Bounds on the pair-binding energy of a 10-site piece of the triangular lattice in the attractive Hubbard model

The sites, with one orbital each, lie on a triangular grid:

   1       2
 3   4   5
   6   7   8   9
            10

The 15 nearest-neighbour bonds are 3–4–5, 6–7–8–9–10, 1–3, 1–4, 2–5, 3–6, 4–6, 4–7, 5–7, 5–8 and 8–10. The Hamiltonian is H = −t Σ hᵢⱼ + Σ εᵢnᵢ + U Σ nᵢ↑nᵢ↓, where hᵢⱼ = Σσ (c†ᵢσ cⱼσ + h.c.) hops along a bond. Here t = −1 and U = −2, so energies are in units of |t|. The site energy εᵢ is −3 on site 2, and 0 elsewhere.

E(N) is the lowest energy of this finite lattice model with N electrons and any spin. We bound Δ = E(6) + E(4) − 2E(5).

Bounds are rounded outwards (lower ones down, upper ones up). Differences and percentages come from the printed numbers.

The one-electron levels are −3.3823, −1.9394, −1.7242, −1 (twice), −0.8773, 0.2017, 1.0448, 2.2015 and 3.4753, so five free electrons leave an open shell, with one in the orbital at −1.7242. Site by site, the frontier orbital is (0.44, 0.21, −0.36, −0.41, 0.27, 0.58, −0.23, −0.04, 0.01, 0.01) at −1.7242.

energy | N = 4 | N = 5 | N = 6 | second difference
free electrons | −10.6434 | −12.3676 | −14.0918 | 0.0000
least interaction energy | −4 | −4 | −6 | −2
best determinant found (upper bounds) | −12.890 | −14.814 | −17.232 | −0.494
Lanczos vector (upper bounds) | −13.116 | −15.012 | −17.549 | −0.641

The Lanczos vectors have spins 0, 1/2 and 0. To prove Δ < 0, a lower bound on E(5) must exceed the mean of its neighbours' upper bounds, −15.3325. For each N we minimize ⟨H⟩ over moments for which ⟨A†B⟩ is a positive semidefinite matrix and ⟨A†(Σnᵢ − N)⟩ = 0, averaging over the symmetry (9↔10), and verify the dual solution in interval arithmetic. For N = 5 every multiplet has a member with total Sᶻ = ½, so that is fixed too. Rung 0 draws A and B from 1, cᵢσ, nᵢ, nᵢ↑nᵢ↓, cᵢ↑cᵢ↓ and the spins Sᵢ, and each later rung adds a family, all together with adjoints, spin-rotated images and i ↔ j.

rung | added | most moments | seconds | E(4) ≥ | E(5) ≥ | E(6) ≥ | Δ ≥ | Δ ≤
0 | – | 505 | 0.3 | −14.644 | −16.368 | −20.092 | −4.712 | 2.071
1 | nᵢ↓cᵢ↑ on the 10 sites | 725 | 0.5 | −13.379 | −15.406 | −17.882 | −1.237 | 0.147
2 | c†ⱼ↓cᵢ↑cᵢ↓ on the 15 bonds | 2046 | 4.5 | −13.324 | −15.325 | −17.801 | −1.101 | −0.015
3 | nᵢcⱼ↑ on the 15 bonds | 4107 | 25 | −13.150 | −15.100 | −17.615 | −0.741 | −0.465

Rung 2 is the first to prove Δ < 0, so no chemical potential makes N = 5 the ground state. Moving one electron between two separate copies that hold 5 each lowers their total energy by 0.465 to 0.741. The last brackets on the three energies are 0.034, 0.088 and 0.066 wide, which makes that on Δ 0.276 wide, or 43% of the trial states' |Δ|.

Rung 2 gives these bounds when it is told less about the sector. With only the mean number fixed, it admits an equal mixture of 4 and 6 electrons, so no list of operators could prove Δ < 0.

rung 2 with | E(4) ≥ | E(5) ≥ | E(6) ≥ | Δ ≥ | Δ ≤
no condition on Sᶻ | −13.324 | −15.639 | −17.801 | −1.101 | 0.613
only ⟨Σnᵢ⟩ = N | −13.325 | −15.639 | −17.801 | −1.102 | 0.613

These are some of the last rung's uncertified moments, with the symmetry-averaged trial states' in brackets.

moment | N = 4 | N = 5 | N = 6
⟨n₁⟩ | 0.077 (0.065) | 0.193 (0.171) | 0.262 (0.260)
⟨n₂⟩ | 1.902 (1.907) | 1.906 (1.909) | 1.919 (1.922)
⟨n₃⟩ | 0.097 (0.075) | 0.246 (0.184) | 0.311 (0.312)
⟨n₄⟩ | 0.574 (0.613) | 0.693 (0.769) | 0.960 (0.984)
⟨n₅⟩ | 0.247 (0.236) | 0.338 (0.318) | 0.380 (0.375)
⟨n₆⟩ | 0.130 (0.080) | 0.402 (0.327) | 0.772 (0.807)
⟨n₇⟩ | 0.395 (0.398) | 0.585 (0.642) | 0.752 (0.772)
Σ⟨nᵢ↑nᵢ↓⟩ | 1.454 (1.446) | 1.569 (1.498) | 2.046 (2.004)

Around other electron numbers, rung 2 gives:

N | E(N) ≥ | E(N) ≤ | Δ ≥ | trial Δ | Δ ≤
2 | −8.440 | −8.438 | – | – | –
3 | −10.424 | −10.417 | −0.930 | −0.720 | −0.706
4 | −13.324 | −13.116 | 0.483 | 0.803 | 1.219
5 | −15.325 | −15.012 | −1.101 | −0.641 | −0.015
6 | −17.801 | −17.549 | 0.306 | 1.064 | 1.568
7 | −19.467 | −19.022 | −1.396 | −0.721 | 0.169
8 | −21.639 | −21.216 | −0.205 | 0.792 | 1.638
9 | −23.170 | −22.618 | – | – | –